Concavity between exact solutions for a sextic potential on the line

(a) A particle on the line has H = −d²/dx² + V with V = 4x⁶ + 4x⁴ − 47x²/3 (ħ²/2m = 1). E₀ is its lowest energy. Enclose E₀ using nearby potentials whose lowest states are known in closed form.
(b) A particle on the line has H = −d²/dx² + V with V = 4x⁶ + 4x⁴ − 59x²/3 (ħ²/2m = 1). E₀ is its lowest energy among odd states. The rest is as in (a).

Bounds, including those on roots, are rounded outwards (lower ones down, upper ones up). Gaps and percentages come from the rounded numbers as printed.

(a) The ground state has no node, so work among even states. By symmetry all formulas are written for x > 0.

Let λ be the coefficient of x² in V, here −47/3. The lowest level E(λ) is a minimum of linear functions, so it is concave. With φ = e^(−x⁴/2 − x²/2),
  Hφ = [(λ + 5)x² + 1]φ
  H(x²φ) = [(λ + 13)x⁴ + 5x² − 2]φ
  H(x⁴φ) = [(λ + 21)x⁶ + 9x⁴ − 12x²]φ
  H(x⁶φ) = [(λ + 29)x⁸ + 13x⁶ − 30x⁴]φ
At λ = −8N − 5, H keeps polynomials of degree N in x², times φ. The N + 1 eigenfunctions so found have at most N nodes in x > 0, so they are the lowest.

N = 0, λ = −5: E = 1.

N = 1, λ = −13: the matrix [[1, −2], [−8, 5]] has the characteristic polynomial E² − 6E − 11, with lowest root 3 − 2√5, between −1.4722 and −1.4721.

N = 2, λ = −21: the matrix [[1, −2, 0], [−16, 5, −12], [0, −8, 9]] has the characteristic polynomial E³ − 15E² − 69E + 339, with lowest root between −5.9863 and −5.9862.

N = 3, λ = −29: the matrix [[1, −2, 0, 0], [−24, 5, −12, 0], [0, −16, 9, −30], [0, 0, −8, 13]] has the characteristic polynomial (E² + 2E − 147)(E² − 30E − 19), with lowest root −1 − 2√37, between −13.1656 and −13.1655.

The chord from N = 1 to 2 lies under the curve, so E₀ ≥ (2/3)(−1.4722) + (1/3)(−5.9863) ≥ −2.9769. The chord from N = 3 to 2, continued, lies over it: E₀ ≤ (5/3)(−5.9862) − (2/3)(−13.1656) ≤ −1.1999. The chord from N = 0 to 1, continued, lies over it: E₀ ≤ (4/3)(−1.4721) − (1/3)(1) ≤ −2.2961.

A trial state does better. Take ψ = (1 + 4x²)φ with φ = e^(−7x²/4), so that ψ′/φ = 9x/2 − 14x³. Averaging over the normalized φ², ⟨xⁿ⁺²⟩/⟨xⁿ⟩ = (n + 1)/7, so ⟨x²⟩ = 1/7, ⟨x⁴⟩ = 3/49, ⟨x⁶⟩ = 15/343, ⟨x⁸⟩ = 15/343 and ⟨x¹⁰⟩ = 135/2401. Then
  norm = ⟨16x⁴ + 8x² + 1⟩ = 48/49 + 8/7 + 1 = 153/49
  kinetic = ⟨196x⁶ − 126x⁴ + 81x²/4⟩ = 60/7 − 54/7 + 81/28 = 15/4
  potential = ⟨64x¹⁰ + 96x⁸ − 644x⁶/3 − 364x⁴/3 − 47x²/3⟩ = 8640/2401 + 1440/343 − 460/49 − 52/7 − 47/21 = −81089/7203
and E₀ ≤ (15/4 − 81089/7203)/(153/49) < −2.4044.

So −2.9769 ≤ E₀ ≤ −2.4044, a gap of 11% of the zero-point energy (5.28). Numerically (uncertified) E₀ ≈ −2.68770. On the same scale the lower bound misses it by 5.5%, and the upper bounds −1.1999, −2.2961 and −2.4044 by 28%, 7.4% and 5.4%.

(b) Writing ψ = xf(|x|) makes f a radial function in 3 dimensions, with ∇²f = f″ + 2f′/x and weight x². Below, x stands for |x|.

Let λ be the coefficient of x² in V, here −59/3. With φ = e^(−x⁴/2 − x²/2),
  Hφ = [(λ + 9)x² + 3]φ
  H(x²φ) = [(λ + 17)x⁴ + 7x² − 6]φ
  H(x⁴φ) = [(λ + 25)x⁶ + 11x⁴ − 20x²]φ
  H(x⁶φ) = [(λ + 33)x⁸ + 15x⁶ − 42x⁴]φ
At λ = −8N − 9, H keeps polynomials of degree N in x², times φ.

N = 0, λ = −9: E = 3.

N = 1, λ = −17: the matrix [[3, −6], [−8, 7]] has the characteristic polynomial E² − 10E − 27, with lowest root 5 − 2√13, between −2.2112 and −2.2111.

N = 2, λ = −25: the matrix [[3, −6, 0], [−16, 7, −20], [0, −8, 11]] has the characteristic polynomial (E + 9)(E² − 30E + 145), with lowest root −9.

N = 3, λ = −33: the matrix [[3, −6, 0, 0], [−24, 7, −20, 0], [0, −16, 11, −42], [0, 0, −8, 15]] has the characteristic polynomial E⁴ − 36E³ − 354E² + 10668E + 6633, with lowest root between −17.5551 and −17.555.

The chord from N = 1 to 2 lies under the curve, so E₀ ≥ (2/3)(−2.2112) + (1/3)(−9) ≥ −4.4742. The chord from N = 3 to 2, continued, lies over it: E₀ ≤ (5/3)(−9) − (2/3)(−17.5551) ≤ −3.2966. The chord from N = 0 to 1, continued, lies over it: E₀ ≤ (4/3)(−2.2111) − (1/3)(3) ≤ −3.9481.

A rough trial state does no better. Take f = (1 + 8x²)φ with φ = e^(−2x²), so that f′/φ = 12x − 32x³. Averaging over the normalized φ², ⟨xⁿ⁺²⟩/⟨xⁿ⟩ = (n + 3)/8, so ⟨x²⟩ = 3/8, ⟨x⁴⟩ = 15/64, ⟨x⁶⟩ = 105/512, ⟨x⁸⟩ = 945/4096 and ⟨x¹⁰⟩ = 10395/32768. Then
  norm = ⟨64x⁴ + 16x² + 1⟩ = 15 + 6 + 1 = 22
  kinetic = ⟨1024x⁶ − 768x⁴ + 144x²⟩ = 210 − 180 + 54 = 84
  potential = ⟨256x¹⁰ + 320x⁸ − 3572x⁶/3 − 932x⁴/3 − 59x²/3⟩ = 10395/128 + 4725/64 − 31255/128 − 1165/16 − 59/8 = −10837/64
and E₀ ≤ (84 − 10837/64)/22 = −5461/1408 < −3.8785.

So −4.4742 ≤ E₀ ≤ −3.9481, a gap of 7.1% of the height above the bottom of the well (7.39). Numerically (uncertified) E₀ ≈ −4.28339. On the same scale the lower bound misses it by 2.6%, and the upper bounds −3.2966, −3.9481 and −3.8785 by 13%, 4.5% and 5.5%.